Quantum bond vibrations in a C₁₂H₁₀⁻ skeleton with two five-membered rings

In a Su–Schrieffer–Heeger model without Coulomb terms, 13 π electrons in all, each of spin ½, move on 12 carbon atoms, bonded along 1–2–3–4–5–6–7–3, 6–8–9–10–11–12–8. The one-electron matrix h has −t on each of the 13 bonds, and each t is the coordinate of its own untruncated oscillator, with the potential (t − 1)²/κ and the quantum ω. In units of an unstrained bond's hopping, κ = 0.6 and ω = 0.05. Enclose the ground energy E, counted from the free oscillators' zero-point energy.

Bounds are rounded outwards (lower ones down, upper ones up), and both terms of a bond's energy are rounded so as to lower it. The tables' gaps come from the printed numbers.

At t = 1, det(x + h) = (x² + x − 1)(x¹⁰ − x⁹ − 11x⁸ + 10x⁷ + 40x⁶ − 34x⁵ − 53x⁴ + 45x³ + 18x² − 19x + 3). The occupied Hückel levels are −2.344, −1.972, −1.345, −0.850, −0.618, −0.526, −0.225, the last singly, which before rounding give −15.533. A Lewis structure that doubles 1–2, 3–7, 4–5, 6–8, 9–10, at t = 1.6, gives E ≤ −5·2.6 = −13.

At any geometry the electrons' energy is at least −tr|X| + μ, with X = h − μ, and tr|X| ≤ tr(A + XA⁻¹X)/2 for every matrix A > 0. That is quadratic in the t's, so H lies above a set of softened harmonic oscillators. For μ = 0 and a diagonal A, each atom adds −A/2. A bond gains −ct², with c the mean of 1/A on its two atoms, and its ground energy is −c/(1 − κc) + (ω/2)(√(1 − κc) − 1).
A = 2.1, as in McClelland's bound, gives E ≥ −12·1.05 − 13(0.6667 + 0.0039) = −21.3178. Better, take A = 1.5 on the one atom with one bond, 2 on the eight atoms with two bonds and 2.4 on the three atoms with three bonds:
one bond of type 1–2: c = 7/12, 1 − κc = 13/20, energy −0.8975 − 0.0049
four bonds of type 2–2: c = 1/2, 1 − κc = 7/10, energy −0.7143 − 0.0041
seven bonds of type 2–3: c = 11/24, 1 − κc = 29/40, energy −0.6322 − 0.0038
one bond of type 3–3: c = 5/12, 1 − κc = 3/4, energy −0.5556 − 0.0034
So E ≥ −(1·1.5 + 8·2 + 3·2.4)/2 − 1·0.9024 − 4·0.7184 − 7·0.636 − 1·0.559 = −21.137.

From above, relaxing the bonds to t = 1 + κp, with p the bond order, moves the levels to −3.13, −2.67, −1.85, −1.19, −0.93, −0.81, −0.22, at an elastic cost of 2.950. From the unrounded levels, that determinant gives E ≤ −18.460, and mixing in states with one phonon and one electron–hole pair gives E ≤ −18.481 (30 ms). The tables give upper minus lower bound relative to the upper bound's gain over Hückel, here 2.948. The choice A = |X|, with μ at the Fermi level, makes the inequality exact at one geometry, but here μ lies on the half-filled level, so |X| is singular. The first two rows are worked above, and the last bound is a separate certificate with a full matrix A.
A | E ≥ | gap
a number | −21.3178 | 96%
by number of bonds | −21.137 | 90%
optimized (20 ms) | −18.706 | 7.6%

The optimized A leaves frequencies of 0.20, 0.32, 0.39, 0.43, 0.46, 0.55, 0.63, 0.72, 0.74, 0.74, 0.81, 0.83, 0.86 times ω. Against the determinant it loses 0.246, 46% of that in the potential's minimum and 54% in zero-point energy, while the phonon admixture gains 0.021. Uncertified:
bonds | relaxed t | mean t in the lower bound
1–2 | 1.54 | 1.54
2–3 | 1.24 | 1.24
3–4 | 1.27 | 1.28
3–7 | 1.41 | 1.40
4–5 | 1.47 | 1.46
5–6 | 1.28 | 1.29
6–7 | 1.33 | 1.33
6–8 | 1.30 | 1.29
8–9, 8–12 | 1.31 | 1.31
9–10, 11–12 | 1.45 | 1.44
10–11 | 1.31 | 1.32

one change | range of relaxed t | E ≥, optimized A | E ≤ | gap
ω = 0.03 | as above | −18.651 | −18.473 | 6.1%
ω = 0.3 | as above | −19.232 | −18.568 | 22%
ω = 0.5 | as above | −19.570 | −18.624 | 31%
ω = 1 | as above | −20.302 | −18.734 | 49%
κ = 0.1 | 1.04 to 1.09 | −16.090 | −16.022 | 14%
κ = 0.2 | 1.09 to 1.18 | −16.617 | −16.512 | 11%
κ = 0.3 | 1.13 to 1.27 | −17.140 | −17.003 | 9.3%
κ = 1.2 | 1.41 to 2.12 | −21.883 | −21.459 | 7.2%
κ = 1.5 | 1.48 to 2.41 | −23.500 | −22.958 | 7.3%